Ground-state bootstrap of a circuit of five Josephson junctions on three islands

Superconducting islands 1, 2 and 3 and the ground, 0, are joined by the junctions 1–0 (area 0.5), 1–2 (flux phase π), 1–3, 2–0 and 3–0. A junction of the default area, 1, has capacitance C and Josephson energy 1, in units of e²/2C. H = 4nᵀc⁻¹n + V, where c is the capacitance matrix in units of C, nⱼ = −i ∂/∂φⱼ counts Cooper pairs, with no cut-off, and
  V = −0.5 cos φ₁ − cos φ₂ − cos φ₃ − cos(φ₁ − φ₃) + cos(φ₁ − φ₂).
Bound the ground energy E₀ on both sides.

Bounds, including derived ones, are rounded outwards (lower ones down, upper ones up). Gaps and growth factors come from the printed numbers.

Here c = [2.5, −1, −1; −1, 2, 0; −1, 0, 2], so the charging energy is (8n₁² + 8n₁n₂ + 8n₁n₃ + 8n₂² + 4n₂n₃ + 8n₃²)/3. The ground state is invariant under (φ₁, φ₂, φ₃) → (−φ₁, −φ₂, −φ₃). For an angle θ, write i[H, θ] = 2κm with [θ, m] = i, and V′ = i[m, V]. The stationarity of m sin tθ is the recursion 2κt⟨m cos tθ m⟩ = ⟨V′ sin tθ⟩ − ½κt³⟨cos tθ⟩. For instance, at t = 1:
  θ = φ₁: κ = 8/3, m = n₁ + 0.5n₂ + 0.5n₃, V′ = 0.5 sin φ₁ + 0.5 sin φ₂ + 0.5 sin φ₃ + 0.5 sin(φ₁ − φ₃) − 0.5 sin(φ₁ − φ₂)
    ⟨m cos θ m⟩ = (3 − 16⟨cos φ₁⟩ − 3⟨cos φ₂⟩ + 3⟨cos φ₃⟩ − 3⟨cos 2φ₁⟩ − 3⟨cos(φ₁ + φ₂)⟩ − 3⟨cos(φ₁ + φ₃)⟩ + 3⟨cos(φ₁ − φ₃)⟩ + 3⟨cos(φ₁ − φ₂)⟩ − 3⟨cos(2φ₁ − φ₃)⟩ + 3⟨cos(2φ₁ − φ₂)⟩)/64
  θ = φ₁ − φ₃: κ = 8/3, m = 0.5n₁ + 0.25n₂ − 0.5n₃, V′ = 0.25 sin φ₁ + 0.25 sin φ₂ − 0.5 sin φ₃ + sin(φ₁ − φ₃) − 0.25 sin(φ₁ − φ₂)
    ⟨m cos θ m⟩ = (12 + 6⟨cos φ₁⟩ + 3⟨cos φ₃⟩ − 32⟨cos(φ₁ − φ₃)⟩ − 3⟨cos(φ₂ − φ₃)⟩ − 3⟨cos(2φ₁ − φ₃)⟩ − 3⟨cos(φ₁ + φ₂ − φ₃)⟩ − 6⟨cos(φ₁ − 2φ₃)⟩ + 3⟨cos(φ₁ − φ₂ − φ₃)⟩ − 12⟨cos(2φ₁ − 2φ₃)⟩ + 3⟨cos(2φ₁ − φ₂ − φ₃)⟩)/128

For a real periodic F, H is the local energy ε = (H exp F)/exp F plus a positive form in the operators ∂ⱼ − ∂ⱼF. Take
  F = 0.14 cos φ₁ + 0.25 cos φ₂ + 0.28 cos φ₃ + 0.28 cos(φ₁ − φ₃) − 0.25 cos(φ₁ − φ₂)
  ∂₁F = −0.14 sin φ₁ − 0.28 sin(φ₁ − φ₃) + 0.25 sin(φ₁ − φ₂)
  ∂₂F = −0.25 sin φ₂ − 0.25 sin(φ₁ − φ₂)
  ∂₃F = −0.28 sin φ₃ + 0.28 sin(φ₁ − φ₃)
  ε = (−3014 − 1109 cos φ₁ − 2150 cos φ₂ − 2292 cos φ₃ + 196 cos 2φ₁ + 350 cos(φ₁ + φ₂) + 392 cos(φ₁ + φ₃) − 2292 cos(φ₁ − φ₃) + 2150 cos(φ₁ − φ₂) + 625 cos 2φ₂ + 350 cos(φ₂ + φ₃) + 784 cos 2φ₃ + 392 cos(2φ₁ − φ₃) − 350 cos(2φ₁ − φ₂) + 350 cos(φ₁ + φ₂ − φ₃) + 784 cos(φ₁ − 2φ₃) − 350 cos(φ₁ − φ₂ + φ₃) − 625 cos(φ₁ − 2φ₂) + 784 cos(2φ₁ − 2φ₃) − 350 cos(2φ₁ − φ₂ − φ₃) + 625 cos(2φ₁ − 2φ₂))/7500
A sum of squares proves ε ≥ −1.04, so E₀ ≥ −1.04.

At level L, an operator O combines products of up to L of V's exponentials, and of up to L − 1 with one nⱼ. Every state has ⟨O†O⟩ ≥ 0, and the ground state is stationary and has ⟨O†[H, O]⟩ ≥ 0 too. The least and greatest ⟨H⟩ that they allow bound E₀, by exactly checked semidefinite duals. The gap is from the lower bound to the best trial energy, relative to the energy gained from V, −E₀ ≈ 0.697.

L | operators | lower, from ⟨O†O⟩ alone | lower | upper | gap | seconds
1 | 14 | −1.049 | −0.812 | none | 0.17 | 0.09
2 | 78 | −0.711 | −0.6980 | 0.752 | 0.0019 | 17

Trial states give E₀ ≤ −0.411 (a product state) and E₀ ≤ −0.6967 (all |nⱼ| ≤ 9). The bootstrap's upper bound can't pass about −0.020, the ground energy with n shifted by (0, 0.5, 0.5), whose commutators are the same. With constraints left out at level 2:

restriction | lower | distance from the best trial energy grows by
no product of two exponentials | −0.720 | ×18
no new operator uses φ₂ | −0.708 | ×8.7
no new operator uses φ₃ | −0.722 | ×19

The constraints bound other means too. The last two columns are uncertified.

mean of | certified at level 2, with ⟨H⟩ ≤ the trial energy | an optimum of ⟨O†O⟩ ≥ 0 at level 1 | product state
cos φ₁ | [0.184, 0.213] | 0.27 | 0.22
cos(φ₁ − φ₂) | [−0.228, −0.207] | −0.28 | 0.061
cos(φ₁ − φ₃) | [0.346, 0.374] | 0.46 | 0.087
cos φ₂ | [0.207, 0.228] | 0.28 | 0.27

O = −0.9 sin φ₁ + sin φ₂ − 0.6 sin φ₃ − 0.6 sin(φ₁ − φ₃) − sin(φ₁ − φ₂) has zero mean, ⟨O[H, O]⟩ ≤ 5.747 and ⟨O²⟩ ≥ 2.924, so E₁ − E₀ ≤ 1.966 (diagonalization gives 1.816). With a flux phase of π on junction 1–3 instead, level 2 and a trial state put E₀ in [−0.6830, −0.6805], higher by at least 0.0137. Second-order perturbation theory gives −0.797, which is provably too low.